Ising asymmetric ladder, with J₁, J₂, J₃, J₄, J₅, J₆ and h

Each cell of an infinite asymmetric ladder has spins a and b, each ±1. A prime marks a spin of the previous cell, and a double prime one of the cell before that. The energy is the sum over cells of w = J₁ab + J₂aa′ + J₃bb′ + J₄ba′ + J₅aa″ + J₆bb″ − h(a + b). Bound the least energy per cell, E₀, over all sequences, for (J₁, J₂, J₃, J₄, J₅, J₆, h) = (2, 2, 1, 2, −2, 1, 2), (1, 1, −2, 1, 2, −1, 1) and (−1, 5, 1, 8, −1, 7, 12).

Write a cell (a, b) as U = ++, X = +−, Y = −+ or D = −−. A sequence is a walk v → v′ on 16 states, the last two cells, and w(x) is the cost of appending x. For any function u, u(v′) − u(v) telescopes, so E₀ ≥ min [w + u(v′) − u(v)] over all steps. Any cycle's mean cost is an upper bound, and the best u reaches the minimum mean cycle.

For (2, 2, 1, 2, −2, 1, 2), no step is cheaper than appending U to XD, so E₀ ≥ 2 − 2 − 1 − 2 − 2 − 1 − 4 = −10. Let fₖ(v) = min [w + fₖ₋₁(v′)], with f₀ = 0, be the least cost of k steps from v.

v | w(U) | w(X) | w(Y) | w(D) | f₁ | f₂ | f₃ | f₄ | f₅
UU | 2 | −6 | 2 | 2 | −6 | −10 | −14 | −20 | −24
UX | 0 | −4 | 0 | 4 | −4 | −8 | −14 | −18 | −24
UY | −6 | −6 | 2 | 10 | −6 | −10 | −18 | −20 | −28
UD | −8 | −4 | 0 | 12 | −8 | −12 | −18 | −22 | −30
XU | 0 | −4 | 0 | 4 | −4 | −8 | −12 | −18 | −22
XX | −2 | −2 | −2 | 6 | −2 | −10 | −12 | −20 | −24
XY | −8 | −4 | 0 | 12 | −8 | −10 | −18 | −22 | −28
XD | −10 | −2 | −2 | 14 | −10 | −14 | −20 | −24 | −32
YU | 6 | −2 | −2 | −2 | −2 | −10 | −14 | −20 | −24
YX | 4 | 0 | −4 | 0 | −4 | −12 | −14 | −22 | −26
YY | −2 | −2 | −2 | 6 | −2 | −6 | −14 | −16 | −24
YD | −4 | 0 | −4 | 8 | −4 | −8 | −14 | −18 | −26
DU | 4 | 0 | −4 | 0 | −4 | −10 | −14 | −22 | −24
DX | 2 | 2 | −6 | 2 | −6 | −14 | −16 | −24 | −28
DY | −4 | 0 | −4 | 8 | −4 | −6 | −14 | −18 | −24
DD | −6 | 2 | −6 | 10 | −6 | −10 | −16 | −20 | −28

Cutting the walk into free pieces of k steps gives E₀ ≥ min fₖ/k = −10, −7, −20/3, −6, −32/5. Karp's algorithm finds the cycle (UYXYUD), which gives E₀ ≤ −16/3, leaving gaps of 30%, 11%, 8.7%, 4.3%, 7.0%. Gaps are relative to the full range of the energy per cell, from the minimum to the maximum mean cycle, 46/3. Take u = min [fₖ + (16/3)k] over k = 0 to 5. Then no excess Δ = w + u(v′) − u(v) + 16/3 is negative:

v | u | Δ(U) | Δ(X) | Δ(Y) | Δ(D)
UU | −2/3 | 22/3 | 0 | 6 | 14/3
UX | 0 | 16/3 | 4/3 | 8/3 | 4
UY | −2 | 4/3 | 0 | 28/3 | 52/3
UD | −10/3 | 0 | 4/3 | 26/3 | 58/3
XU | 0 | 14/3 | 4/3 | 10/3 | 6
XX | 0 | 10/3 | 10/3 | 2/3 | 6
XY | −8/3 | 0 | 8/3 | 8 | 20
XD | −16/3 | 0 | 16/3 | 26/3 | 70/3
YU | 0 | 32/3 | 10/3 | 4/3 | 0
YX | −4/3 | 32/3 | 20/3 | 0 | 4/3
YY | 0 | 10/3 | 2 | 10/3 | 34/3
YD | 0 | 2/3 | 2 | 4/3 | 12
DU | −2/3 | 28/3 | 6 | 0 | 8/3
DX | −10/3 | 32/3 | 32/3 | 0 | 16/3
DY | 0 | 4/3 | 4 | 4/3 | 40/3
DD | −4/3 | 0 | 16/3 | 2/3 | 46/3

Δ vanishes along UD → DU → UY → YX → XY → YU → UD, which repeats (UYXYUD), so E₀ = (3J₅ − 3J₂ − J₃ − J₆ − h)/3 = −16/3. No other cycle ties. A cheapest fault, …(UYXYUD) UYUD (UYXYUD)…, pays 4/3 on UY → YU. Now vary h ≥ 0 alone. As E₀ is concave, certificates at the crossings and limits (not shown) prove the whole table.

a ground state | E₀ | range
(UYXD) | −5 | 0 ≤ h ≤ 1
(UYXYUD) | (−14 − h)/3 | 1 ≤ h ≤ 4
(UY) | −2 − h | 4 ≤ h ≤ 8
(U) | 6 − 2h | h ≥ 8

For (1, 1, −2, 1, 2, −1, 1), no step is cheaper than appending U to YY, so E₀ ≥ 1 − 1 − 2 − 1 − 2 − 1 − 2 = −8.

v | w(U) | w(X) | w(Y) | w(D) | f₁ | f₂ | f₃ | f₄
UU | 0 | 4 | −6 | 2 | −6 | −12 | −20 | −24
UX | 4 | 0 | −2 | −2 | −2 | −6 | −14 | −18
UY | −4 | 4 | −6 | 6 | −6 | −14 | −18 | −24
UD | 0 | 0 | −2 | 2 | −2 | −8 | −12 | −18
XU | 2 | 2 | −4 | 0 | −4 | −10 | −18 | −22
XX | 6 | −2 | 0 | −4 | −4 | −6 | −12 | −16
XY | −2 | 2 | −4 | 4 | −4 | −12 | −16 | −22
XD | 2 | −2 | 0 | 0 | −2 | −8 | −12 | −16
YU | −4 | 0 | −2 | 6 | −4 | −10 | −16 | −24
YX | 0 | −4 | 2 | 2 | −4 | −8 | −10 | −18
YY | −8 | 0 | −2 | 10 | −8 | −12 | −18 | −24
YD | −4 | −4 | 2 | 6 | −4 | −10 | −14 | −18
DU | −2 | −2 | 0 | 4 | −2 | −8 | −14 | −22
DX | 2 | −6 | 4 | 0 | −6 | −10 | −12 | −18
DY | −6 | −2 | 0 | 8 | −6 | −10 | −16 | −22
DD | −2 | −6 | 4 | 4 | −6 | −12 | −16 | −18

So E₀ ≥ min fₖ/k = −8, −7, −20/3, −6. Karp's algorithm finds the cycle (UUYY), which gives E₀ ≤ −6, leaving gaps of 17%, 8.3%, 5.6%, 0. Gaps are relative to the full range, 12. Take u = min [fₖ + 6k] over k = 0 to 4. Then no excess Δ = w + u(v′) − u(v) + 6 is negative:

v | u | Δ(U) | Δ(X) | Δ(Y) | Δ(D)
UU | −2 | 6 | 12 | 0 | 10
UX | 0 | 10 | 6 | 4 | 4
UY | −2 | 4 | 12 | 0 | 14
UD | 0 | 6 | 6 | 4 | 8
XU | 0 | 6 | 8 | 0 | 6
XX | 0 | 12 | 4 | 6 | 2
XY | 0 | 4 | 8 | 0 | 10
XD | 0 | 8 | 4 | 6 | 6
YU | 0 | 0 | 6 | 2 | 12
YX | 0 | 6 | 2 | 8 | 8
YY | −2 | 0 | 8 | 4 | 18
YD | 0 | 2 | 2 | 8 | 12
DU | 0 | 2 | 4 | 4 | 10
DX | 0 | 8 | 0 | 10 | 6
DY | 0 | 0 | 4 | 4 | 14
DD | 0 | 4 | 0 | 10 | 10

Δ vanishes along YY → YU → UU → UY → YY, which repeats (UUYY), so E₀ = J₃ − J₅ + J₆ − h = −6. No other cycle ties. A cheapest fault, …(UUYY) UYY (UUYY)…, pays 2 on YU → UY. Now vary J₄ alone.

a ground state | E₀ | range
(U) | J₄ − 1 | J₄ ≤ −6
(UUY) | (J₄ − 15)/3 | −6 ≤ J₄ ≤ −3
(UUYY) | −6 | −3 ≤ J₄ ≤ 3
(UYY) | (−15 − J₄)/3 | 3 ≤ J₄ ≤ 6
(X) | −1 − J₄ | J₄ ≥ 6

For (−1, 5, 1, 8, −1, 7, 12), no step is cheaper than appending U to XD, so E₀ ≥ −1 − 5 − 1 − 8 − 1 − 7 − 24 = −47.

v | w(U) | w(X) | w(Y) | w(D) | f₁ | f₂ | f₃ | f₄
UU | −5 | −11 | 13 | 3 | −11 | −30 | −53 | −70
UX | −7 | −9 | 11 | 5 | −9 | −42 | −59 | −76
UY | −31 | −5 | 7 | 29 | −31 | −40 | −63 | −82
UD | −33 | −3 | 5 | 31 | −33 | −50 | −67 | −80
XU | −19 | 3 | −1 | 17 | −19 | −32 | −49 | −72
XX | −21 | 5 | −3 | 19 | −21 | −48 | −57 | −80
XY | −45 | 9 | −7 | 43 | −45 | −54 | −77 | −96
XD | −47 | 11 | −9 | 45 | −47 | −64 | −81 | −94
YU | −3 | −9 | 11 | 1 | −9 | −32 | −51 | −68
YX | −5 | −7 | 9 | 3 | −7 | −44 | −61 | −78
YY | −29 | −3 | 5 | 27 | −29 | −38 | −61 | −80
YD | −31 | −1 | 3 | 29 | −31 | −48 | −65 | −78
DU | −17 | 5 | −3 | 15 | −17 | −34 | −47 | −70
DX | −19 | 7 | −5 | 17 | −19 | −50 | −59 | −82
DY | −43 | 11 | −9 | 41 | −43 | −52 | −75 | −94
DD | −45 | 13 | −11 | 43 | −45 | −62 | −79 | −92

So E₀ ≥ min fₖ/k = −47, −32, −27, −24. Karp's algorithm finds the cycle (UUXD), which gives E₀ ≤ −35/2, leaving gaps of 49%, 24%, 16%, 11%. Gaps are relative to the full range, 121/2. Take u = min [fₖ + (35/2)k] over k = 0 to 4. Then no excess Δ = w + u(v′) − u(v) + 35/2 is negative:

v | u | Δ(U) | Δ(X) | Δ(Y) | Δ(D)
UU | −1/2 | 25/2 | 0 | 35/2 | 11/2
UX | −7 | 31/2 | 5/2 | 8 | 0
UY | −27/2 | 0 | 17 | 53/2 | 93/2
UD | −31/2 | 0 | 15 | 25/2 | 73/2
XU | −2 | 0 | 31/2 | 5 | 21
XX | −13 | 15/2 | 45/2 | 0 | 20
XY | −55/2 | 0 | 45 | 53/2 | 149/2
XD | −59/2 | 0 | 43 | 25/2 | 129/2
YU | 0 | 14 | 3/2 | 15 | 3
YX | −9 | 39/2 | 13/2 | 8 | 0
YY | −23/2 | 0 | 17 | 45/2 | 85/2
YD | −27/2 | 0 | 15 | 17/2 | 65/2
DU | 0 | 0 | 31/2 | 1 | 17
DX | −15 | 23/2 | 53/2 | 0 | 20
DY | −51/2 | 0 | 45 | 45/2 | 141/2
DD | −55/2 | 0 | 43 | 17/2 | 121/2

Δ vanishes along XD → DU → UU → UX → XD, which repeats (UUXD), so E₀ = (J₁ − J₄ − 2J₆ − h)/2 = −35/2. No other cycle ties. A cheapest fault, …(UUXD) UYUXD (UUXD)…, pays 1 on DU → UY and 3/2 on YU → UX, or 5/2 in all. Now vary J₄ alone.

a ground state | E₀ | range
(U) | J₄ − 13 | J₄ ≤ −3
(UUX) | (J₄ − 45)/3 | −3 ≤ J₄ ≤ 0
(UUXX) | −15 | 0 ≤ J₄ ≤ 3
(UUXD) | (−27 − J₄)/2 | 3 ≤ J₄ ≤ 13
(UXDUY) | (−61 − 3J₄)/5 | 13 ≤ J₄ ≤ 31/2
(UXDY) | −6 − J₄ | J₄ ≥ 31/2